Mean-field theory and entanglement in the XY model in a field on an open chain of five sites

Each site has a spin ½ with Pauli matrices X, Y, Z, and a string is a product of these. Is the lowest energy of a product of single-site states also a lower bound on the lowest eigenvalue E₀?
  (a) H = −3X₁X₂ − 3X₂X₃ − 3X₃X₄ − 3X₄X₅ − 2Y₁Y₂ − 2Y₂Y₃ − 2Y₃Y₄ − 2Y₄Y₅ − 4X₁ − 4X₂ − 4X₃ − 4X₄ − 4X₅
  (b) H = −X₁X₂ − X₂X₃ − X₃X₄ − X₄X₅ − 3Y₁Y₂ − 3Y₂Y₃ − 3Y₃Y₄ − 3Y₄Y₅ − X₁ − 4X₂ − 3X₃ − 4X₄ − X₅

Bounds are rounded outwards (lower ones down, upper ones up). Percentages come from the rounded numbers as printed.

(a) Such a product, with Bloch vectors (xᵢ, yᵢ, zᵢ), has the energy E = −3x₁x₂ − 3x₂x₃ − 3x₃x₄ − 3x₄x₅ − 2y₁y₂ − 2y₂y₃ − 2y₃y₄ − 2y₄y₅ − 4x₁ − 4x₂ − 4x₃ − 4x₄ − 4x₅. Each vector has length at most 1, so with one Lagrange multiplier for each site,
  L = 7(x₁² + y₁²) + 10(x₂² + y₂²) + 10(x₃² + y₃²) + 10(x₄² + y₄²) + 7(x₅² + y₅²) ≤ 44,
and completing the squares gives
  2E + L + 20 = (1/7)(7y₁ − 2y₂)² + (1/7)(−2y₄ + 7y₅)² + (2/231)(33y₂ − 7y₃)² + (2/231)(−7y₃ + 33y₄)² + (302/33)y₃² + (1/7)(7x₁ − 3x₂ − 4)² + (1/7)(−3x₄ + 7x₅ − 4)² + (1/427)(61x₂ − 21x₃ − 40)² + (1/427)(−21x₃ + 61x₄ − 40)² + (484/61)(x₃ − 1)².
So every product of single-site states, and every mixture of them, has E ≥ −(44 + 20)/2 = −32.

Now allow entanglement, and take these blocks side by side (unnormalized, with Z = 1 on ↑):
  5|↑↑↑⟩ + 6|↑↑↓⟩ + 7|↑↓↑⟩ + 6|↑↓↓⟩ + 6|↓↑↑⟩ + 7|↓↑↓⟩ + 6|↓↓↑⟩ + 5|↓↓↓⟩ on sites 1, 2 and 3, with ⟨X₁⟩ = ⟨X₃⟩ = ⟨X₁X₂⟩ = ⟨X₂X₃⟩ = 72/73, ⟨X₂⟩ = 71/73, ⟨Y₃⟩ = 0, ⟨Y₁Y₂⟩ = ⟨Y₂Y₃⟩ = 12/73
  4|↑↑⟩ + 5|↑↓⟩ + 5|↓↑⟩ + 4|↓↓⟩ on sites 4 and 5, with ⟨X₄⟩ = ⟨X₅⟩ = 40/41, ⟨Y₄⟩ = 0, ⟨X₄X₅⟩ = 1, ⟨Y₄Y₅⟩ = 9/41
A term's mean is the product of its parts' means in the blocks. This gives ⟨H⟩ = −3·(72/73) − 3·(72/73) − 3·(72/73)·(40/41) − 3 − 2·(12/73) − 2·(12/73) − 2·(9/41) − 4·(72/73) − 4·(71/73) − 4·(72/73) − 4·(40/41) − 4·(40/41) ≤ −32.4868. That is 1.5% deeper than the bound on products. So mean-field theory gives no lower bound, and every ground state is entangled.

On any set of mutually anticommuting strings P, Σ⟨P⟩² ≤ 1, because the operator Σ⟨P⟩P has the mean Σ⟨P⟩² and squares to that same number. These inequalities can be added with weights. The weighted sets
  4 × {Y₁Y₂, X₁}
  4 × {Y₁Y₂, X₂}
  3 × {X₁X₂, Y₂Y₃}
  4 × {Y₂Y₃, X₃}
  1 × {X₃X₄, Y₂Y₃}
  3 × {X₂X₃, Y₃Y₄}
  2 × {Y₃Y₄, X₄}
  3 × {X₄X₅, Y₃Y₄}
  2 × {X₃X₄, Y₄Y₅}
  2 × {Y₄Y₅, X₄}
  4 × {Y₄Y₅, X₅}
add up to 3⟨X₁X₂⟩² + 3⟨X₂X₃⟩² + 3⟨X₃X₄⟩² + 3⟨X₄X₅⟩² + 8⟨Y₁Y₂⟩² + 8⟨Y₂Y₃⟩² + 8⟨Y₃Y₄⟩² + 8⟨Y₄Y₅⟩² + 4⟨X₁⟩² + 4⟨X₂⟩² + 4⟨X₃⟩² + 4⟨X₄⟩² + 4⟨X₅⟩² ≤ 32. By Cauchy–Schwarz, with each squared coupling divided by its coefficient in that sum,
  ⟨H⟩² ≤ 32·(9/3 + 9/3 + 9/3 + 9/3 + 4/8 + 4/8 + 4/8 + 4/8 + 16/4 + 16/4 + 16/4 + 16/4 + 16/4) = 1088,
so all states have ⟨H⟩ ≥ −8√17 ≥ −32.9849.

Hence −32.9849 ≤ E₀ ≤ −32.4868, a gap of 1.5% of the trial energy's depth below the spectrum's mean (at 0). Numerically (uncertified) E₀ ≈ −32.6488, so the lower bound has 67% of the slack.

(b) Here E = −x₁x₂ − x₂x₃ − x₃x₄ − x₄x₅ − 3y₁y₂ − 3y₂y₃ − 3y₃y₄ − 3y₄y₅ − x₁ − 4x₂ − 3x₃ − 4x₄ − x₅. With
  L = 3(x₁² + y₁²) + 7(x₂² + y₂²) + 6(x₃² + y₃²) + 7(x₄² + y₄²) + 3(x₅² + y₅²) ≤ 26,
we have
  2E + L + 544/57 = 3(y₁ − y₂)² + 3(−y₄ + y₅)² + (1/4)(4y₂ − 3y₃)² + (1/4)(−3y₃ + 4y₄)² + (3/2)y₃² + (1/3)(3x₁ − x₂ − 1)² + (1/3)(−x₄ + 3x₅ − 1)² + (1/60)(20x₂ − 3x₃ − 13)² + (1/60)(−3x₃ + 20x₄ − 13)² + (1/570)(57x₃ − 43)².
So every product of single-site states has E ≥ −(26 + 544/57)/2 = −1013/57 ≥ −17.7720.

Now allow entanglement, and start from the state with X₁ = X₂ = X₃ = X₄ = X₅ = 1. With c = cos θ and s = sin θ, U = exp(iθG/2) has U†PU = cP + i·sPG if P anticommutes with G. Apply U in turn for
  G = Y₄Z₅, c₁ = 15/17, s₁ = −8/17
  G = Y₁Z₂, c₂ = 15/17, s₂ = −8/17
  G = Y₂Z₃, c₃ = 12/13, s₃ = −5/13
  G = Z₃Y₄, c₄ = 24/25, s₄ = −7/25
Only products of the fixed strings have nonzero means in the starting state, so ⟨X₁X₂⟩ = c₃ = 12/13, ⟨X₂X₃⟩ = c₂c₄ = 72/85, ⟨X₃X₄⟩ = c₁c₃ = 180/221, ⟨X₄X₅⟩ = c₄ = 24/25, ⟨Y₁Y₂⟩ = −s₂ = 8/17, ⟨Y₂Y₃⟩ = −s₃c₄ = 24/65, ⟨Y₃Y₄⟩ = −c₃s₄ = 84/325, ⟨Y₄Y₅⟩ = −s₁ = 8/17, ⟨X₁⟩ = c₂ = 15/17, ⟨X₂⟩ = c₂c₃ = 180/221, ⟨X₃⟩ = c₃c₄ = 288/325, ⟨X₄⟩ = c₁c₄ = 72/85, ⟨X₅⟩ = c₁ = 15/17. This gives ⟨H⟩ = −12/13 − 72/85 − 180/221 − 24/25 − 3·(8/17) − 3·(24/65) − 3·(84/325) − 3·(8/17) − 15/17 − 4·(180/221) − 3·(288/325) − 4·(72/85) − 15/17 ≤ −19.3205. That is 8.7% deeper than the bound on products, so the ground state is entangled.

The weighted sets
  2 × {Y₁Y₂, X₁}
  6 × {Y₁Y₂, X₂}
  2 × {X₁X₂, Y₂Y₃}
  1 × {Y₂Y₃, X₂}
  5 × {Y₂Y₃, X₃}
  2 × {X₂X₃, Y₃Y₄}
  1 × {Y₃Y₄, X₃}
  3 × {Y₃Y₄, X₄}
  2 × {X₄X₅, Y₃Y₄}
  2 × {X₃X₄, Y₄Y₅}
  4 × {Y₄Y₅, X₄}
  2 × {Y₄Y₅, X₅}
add up to 2⟨X₁X₂⟩² + 2⟨X₂X₃⟩² + 2⟨X₃X₄⟩² + 2⟨X₄X₅⟩² + 8⟨Y₁Y₂⟩² + 8⟨Y₂Y₃⟩² + 8⟨Y₃Y₄⟩² + 8⟨Y₄Y₅⟩² + 2⟨X₁⟩² + 7⟨X₂⟩² + 6⟨X₃⟩² + 7⟨X₄⟩² + 2⟨X₅⟩² ≤ 32. By Cauchy–Schwarz,
  ⟨H⟩² ≤ 32·(1/2 + 1/2 + 1/2 + 1/2 + 9/8 + 9/8 + 9/8 + 9/8 + 1/2 + 16/7 + 9/6 + 16/7 + 1/2) = 3040/7,
so all states have ⟨H⟩ ≥ −20.8396.

Hence −20.8396 ≤ E₀ ≤ −19.3205, a gap of 7.9% of the trial energy's depth below the spectrum's mean (at 0). Numerically E₀ ≈ −19.5305, so the lower bound has 86% of the slack.